The hyperfine ground state of a metal ion with 11 nuclei

A spin 1, S₁, has H = Σ A S₁·I (model values, MHz) with 1 × ⁵⁹Co (I = 7/2, A = 24), 2 × ¹⁹F (I = 1/2, A = 12), 1 × ³¹P (I = 1/2, A = 8), 1 × ¹H (I = 1/2, A = 5) and 6 × ¹H (I = 1/2, A = 3). Bound the lowest energy E₀.

Bounds are rounded outwards (lower ones down, upper ones up), term by term in the sums for δ. Errors come from the printed bounds.

E₀ is at least the sum of the minima of H's parts, and for spins a ≤ b a dot product lies between −a(b+1) and ab. Nucleus by nucleus, E₀ ≥ −24×1×(7/2 + 1) − 2×12×(1/2)×(1 + 1) − 8×(1/2)×(1 + 1) − 5×(1/2)×(1 + 1) − 6×3×(1/2)×(1 + 1) = −163.

Call the groups' total spins S₂ to S₆. A star of bonds has no sign problem, so by Perron–Frobenius the ground state has each at its largest size, K = 7/2 for S₂, 2×1/2 = 1 for S₃, 1/2 for S₄, 1/2 for S₅ and 6×1/2 = 3 for S₆. Lieb–Mattis gives its total spin, S = |7/2 + 1 + 1/2 + 1/2 + 3 − 1| = 15/2. The collinear state gives E₀ ≤ −1×(24×7/2 + 12×1 + 8×1/2 + 5×1/2 + 3×3) = −111.5, and group by group E₀ ≥ −24×1×(7/2 + 1) − 12×1×(1 + 1) − 8×(1/2)×(1 + 1) − 5×(1/2)×(1 + 1) − 3×1×(3 + 1) = −157.

Slice the couplings into nested layers, each with one coupling to a sum of spins S(…):
  12 S₁·S₂ ≥ −12×1×(7/2 + 1) = −54
  4 S₁·S(2,3) ≥ −4×1×(9/2 + 1) = −22
  3 S₁·S(2,3,4) ≥ −3×1×(5 + 1) = −18
  2 S₁·S(2,3,4,5) ≥ −2×1×(11/2 + 1) = −13
  3 S₁·S(2…6) ≥ −3×1×(17/2 + 1) = −28.5
So E₀ ≥ −135.5.

Split S₁ into 2 spins 1/2, and minimize each alone. For spin 1/2 and A > 0 the ground state has every group up and the central spin down, mixed with single flip-flops. Its energy is −ΣAK/2 − δ, where the secular equation reads δ = Σ A²K/(2ΣAK + 2δ − A). Here 2ΣAK = 223 and A²K = 24²×7/2 = 2016, 12²×1 = 144, 8²×1/2 = 32, 5²×1/2 = 12.5, 3²×3 = 27. The right side falls with δ, so upper and lower bounds alternate, starting from half the largest A:
  δ ≤ 12 gives δ ≥ 2016/223 + 144/235 + 32/239 + 12.5/242 + 27/244 ≥ 9.04 + 0.612 + 0.133 + 0.051 + 0.11 = 9.946
  δ ≥ 9.946 gives δ ≤ 2016/218.892 + 144/230.892 + 32/234.892 + 12.5/237.892 + 27/239.892 ≤ 9.22 + 0.63 + 0.14 + 0.06 + 0.12 = 10.17
  δ ≤ 10.17 gives δ ≥ 2016/219.34 + 144/231.34 + 32/235.34 + 12.5/238.34 + 27/240.34 ≥ 9.191 + 0.622 + 0.135 + 0.052 + 0.112 = 10.112
  δ ≥ 10.112 gives δ ≤ 2016/219.224 + 144/231.224 + 32/235.224 + 12.5/238.224 + 27/240.224 ≤ 9.197 + 0.623 + 0.137 + 0.053 + 0.113 = 10.123
So E₀ ≥ −2×(223/4 + 10.123) = −131.746.

From above, couple spins of sizes a and b to c (a ⊗ b → c), step by step. In a coupled state Sᵢ acts as gᵢS(X) (projection theorem), with g = 1 at first. Joining X to Y adds the energy G times the product S(X)·S(Y), where G = Σ A gᵢgⱼ over the bonds between them:
  Align S(2,3) to 9/2: g = 2/9 for spin 1 and 7/9 for spin 7/2.
  Align S(4,5,6) to 4: g = 1/8 for spin 1/2 and 3/4 for spin 3.
  S₁ with S(2,3), 1 ⊗ 9/2 → 7/2: product (15.75 − 2 − 24.75)/2 = −5.5, G = 24×(7/9) + 12×(2/9) = 64/3, energy −352/3; g scales by (2 − 5.5)/15.75 = −2/9 and 11/9.
  S(1,2,3) with S(4,5,6), 7/2 ⊗ 4 → 15/2: product (63.75 − 15.75 − 20)/2 = 14, G = 8×(−2/9)×(1/8) + 5×(−2/9)×(1/8) + 3×(−2/9)×(3/4) = −31/36, energy −217/18.
So E₀ ≤ −352/3 − 217/18 = −2329/18, with S = 15/2.

Diagonalizing 19 states certifies −131.50 ≤ E₀ ≤ −131.49 MHz. Measured from the upper end, and relative to the 19.99 that it gains below the collinear state, the errors are 158% for nuclei, 128% for groups, 20% for layers, 1.3% for δ and 11% for the coupled state. At total Sᶻ = 15/2, ⟨Sᶻ⟩ ≈ −0.820 for S₁, 3.338 for S₂, 0.988 for S₃, 0.497 for S₄, 0.499 for S₅ and 2.998 for S₆.